Casimir bounds for V₅Cr₄ as a 9-site fragment of the honeycomb lattice

Sites 1, 2, 5, 6, 9 are V⁴⁺ (s = 1/2); sites 3, 4, 7, 8 are Cr³⁺ (s = 3/2). H = Σ J Sᵢ·Sⱼ over 9 bonds (model values, cm⁻¹):
J = 40 on 1–2, 5–6
J = 12 on 3–4, 4–7
J = 10 on 2–3, 3–6, 6–8, 7–9, 8–9
Bound E₀, the lowest of its 8192 energies, by splitting H into solvable pieces.

Bounds are rounded outwards (lower ones down, upper ones up). Gaps, the slack and its shares come from the printed numbers.

If H is a sum of pieces, E₀ is at least the sum of their lowest eigenvalues. S(A) sums the spins on the sites A, so S(A)² = Σ s(s+1) + 2Σ Sᵢ·Sⱼ. Two such spins of sizes a and b, coupled to c (written a ⊗ b → c), have S(A)·S(B) = [c(c+1) − a(a+1) − b(b+1)]/2.

Minimizing each bond, E₀ ≥ −2×40×(1/2)×(1/2 + 1) − 5×10×(1/2)×(3/2 + 1) − 2×12×(3/2)×(3/2 + 1) = −212.5. That would need S₄·S(3,7) = −2×3.75 = −7.5, below its minimum −6.

A star is a site with some of its neighbours. A linear program shares the couplings among stars:
  10 S₆·S(3,5,8) ≥ −10×(1/2)×(7/2 + 1) = −22.5
  10 S₂·S(1,3) ≥ −10×(1/2)×(2 + 1) = −15
  12 S₄·S(3,7) ≥ −12×(3/2)×(3 + 1) = −72
  10 S₉·S(7,8) ≥ −10×(1/2)×(3 + 1) = −20
  30 S₁·S₂ ≥ −30×(1/2)×(1/2 + 1) = −22.5
  30 S₅·S₆ ≥ −30×(1/2)×(1/2 + 1) = −22.5
Pairs in several pieces get their full J: 30 + 10 = 40 on 1–2, 5–6. So E₀ ≥ −22.5 − 15 − 72 − 20 − 22.5 − 22.5 = −174.5.

Any state's mean energy bounds E₀ from above. A collinear state with 2, 4, 6, 9 down satisfies every bond and gives −2×27 − 2×10 − 5×7.5 = −111.5. In a coupled state Sᵢ acts as gᵢS(A) (projection theorem), with g = 1 at first. Joining A to B adds the energy K times the product S(A)·S(B), where K = Σ J gᵢgⱼ over the bonds between them:
  Align S(3,7) to 3: g = 1/2.
  S(3,7) with S₄, 3 ⊗ 3/2 → 3/2: product (3.75 − 12 − 3.75)/2 = −6, K = 2×12×(1/2) = 12, energy −72; g scales by (12 − 6)/3.75 = 8/5 and −3/5.
  S(3,4,7) with S₈, 3/2 ⊗ 3/2 → 3: product (12 − 3.75 − 3.75)/2 = 2.25, K = 0, energy 0; g scales by 1/2 and 1/2.
  S₁ with S₂, 1/2 ⊗ 1/2 → 0: product (0 − 0.75 − 0.75)/2 = −0.75, K = 40, energy −30.
  S(3,4,7,8) with S₉, 3 ⊗ 1/2 → 5/2: product (8.75 − 12 − 0.75)/2 = −2, K = 10×(2/5) + 10×(1/2) = 9, energy −18; g scales by (12 − 2)/8.75 = 8/7 and −1/7.
  S(3,4,7,8,9) with S₅, 5/2 ⊗ 1/2 → 3: product (12 − 8.75 − 0.75)/2 = 1.25, K = 0, energy 0; g scales by (8.75 + 1.25)/12 = 5/6 and 1/6.
  S(3,4,5,7,8,9) with S₆, 3 ⊗ 1/2 → 5/2: product (8.75 − 12 − 0.75)/2 = −2, K = 10×(8/21) + 40×(1/6) + 10×(10/21) = 320/21, energy −640/21.
So E₀ ≤ −72 − 30 − 18 − 640/21 = −3160/21, with S = 5/2 carried by S(3…9).

method | certified E₀ | relative gap to −159.37
9 bonds | ≥ −212.50 | 33%
+ 13 stars | ≥ −174.50 | 9.5%
+ mixtures of S(A)², S(B)², S(A)·S(B) (0.4 s) | ≥ −174.50 | 9.5%
SDP, ⟨O†O⟩ ≥ 0 for O linear in the spins (36 moments, <0.1 s) | ≥ −233.86 | 47%
SDP, O quadratic (532 moments, 0.2 s) | ≥ −159.64 | 0.17%
collinear | ≤ −111.50 | 30%
coupled | ≤ −150.47 | 5.6%
diagonalization (blocks ≤ 292, <0.1 s) | −159.38 to −159.37 | 0

Uncertified ⟨Sᵢ·Sⱼ⟩ in the ground state (coupled state in brackets): −0.70 (−0.75) on 1–2, −0.42 (0.00) on 2–3, −2.98 (−3.00) on 3–4, −0.56 (−0.76) on 3–6, −2.96 (−3.00) on 4–7, −0.62 (−0.33) on 5–6, −0.61 (−0.95) on 6–8, −0.91 (−0.80) on 7–9, −1.02 (−1.00) on 8–9. The last split's slack, −159.37 + 174.5 = 15.13, divides among its pieces by how far their means in that state (from unrounded correlations) exceed their minima:
piece | mean | minimum | share
10 S₆·S(3,5,8) | −17.96 | −22.5 | 30%
30 S₅·S₆ | −18.6 | −22.5 | 26%
10 S₂·S(1,3) | −11.26 | −15 | 25%
30 S₁·S₂ | −21.1 | −22.5 | 9%
12 S₄·S(3,7) | −71.20 | −72 | 5%
10 S₉·S(7,8) | −19.26 | −20 | 5%

Diagonalization finds S = 5/2 for the ground state. It puts other total spins, led by 3/2, above −152.42, so at least 6.95 cm⁻¹ higher.